The low levels of HeH₂³⁺ as a bent triatomic

Nuclei 1–3, of charges 1, 2, 1, are fixed in the xy plane with R₁₂ = 2.5, R₂₃ = 2.5 and an angle of 150° at 2, which the x axis bisects. An electron in ℝ³, at distances r₁, r₂, r₃ from them, has H = −½Δ − 1/r₁ − 2/r₂ − 1/r₃ in atomic units. Which levels lie below −1.05125, and in what order?

Bounds are rounded outwards (lower ones down, upper ones up). Gaps come from the printed bounds.

The point group C₂v makes the sites within {1,3} equivalent. Its 4 symmetry sectors are named here by a function that belongs to each, about the centroid, (s) being the invariant one. The second level of (s) is called 2(s). One s orbital on each of the 3 sites spans 2×(s) and (y), and the 9 p orbitals span 3×(s), 3×(y), 2×(z) and (yz).

The table gives the distances Rᵢⱼ and, from their unrounded values, the potential of the other charges Zⱼ and ⟨H⟩ (rounded up) in each nucleus's own 1s orbital.
site | to 1 | to 2 | to 3 | Σ Zⱼ/Rᵢⱼ | 1s energy
1 | 0 | 2.5 | 4.83 | 1.01 | −1.48
2 | 2.5 | 0 | 2.5 | 0.800 | −2.79

By Birman–Schwinger, the levels below −(1.45)²/2 are as many as the eigenvalues above 1.45 of Σ ZᵢPᵢₙ/n, where Zᵢ is site i's charge and Pᵢₙ projects on its shell n of Sturmians (hydrogen orbitals with exponent 1.45) in the inner product of −½Δ + 1.05125. Past shell N, replacing 1/n by 0 can only lower that count, and by 1/(N+1) only raise it. The larger count is finite once 4/(N+1) < 1.45, from N = 2 on. Interval arithmetic gives these numbers of levels in each sector, and of states in all:
N | (s) | (y) | (z) | others | states | time
2 | 1–6 | 1–4 | 0–2 | 0–1 | 2–13 | 10 ms
3 | 2–4 | 1–2 | 0–1 | 0 | 3–7 | 10 ms
4 | 2–4 | 1 | 1 | 0 | 4–6 | 10 ms
6 | 3 | 1 | 1 | 0 | 5 | 20 ms
So exactly 5 states, not counting spin, lie below −1.05125.

Moving the exponent from 1.45 until a count changes encloses each level E.
level | N=4 (40 ms) | N=8 (0.1 s) | N=15 (2.8 s) | functions | last gap/(−E)
1(s) | [−2.99, −2.51] | [−2.838, −2.750] | [−2.811, −2.791] | 1052 | 0.7%
2(s) | [−1.57, −1.21] | [−1.465, −1.417] | [−1.4507, −1.4413] | 1052 | 0.7%
3(s) | [−1.19, −1.03] | [−1.1557, −1.1461] | [−1.1533, −1.1520] | 1052 | 0.1%
1(y) | [−1.62, −1.35] | [−1.551, −1.528] | [−1.5438, −1.5396] | 988 | 0.3%
1(z) | [−1.20, −1.08] | [−1.1727, −1.1666] | [−1.17133, −1.17073] | 868 | 0.05%
Of 7 pairs of levels in different sectors, these columns order 5, 7 and 7. N = 15 proves 1(s) < 1(y) < 2(s) < 1(z) < 3(s).

The first excitation, to 1(y), costs between 1.24 and 1.28.

With all lengths times 2, N = 15 gives 1(s) in [−2.426, −2.363], 1(y) in [−1.046, −1.032], 2(s) in [−1.040, −1.022], 1(z) in [−0.8811, −0.8777] and 3(s) in [−0.8859, −0.8782]. These enclosures don't show that any pair changes order.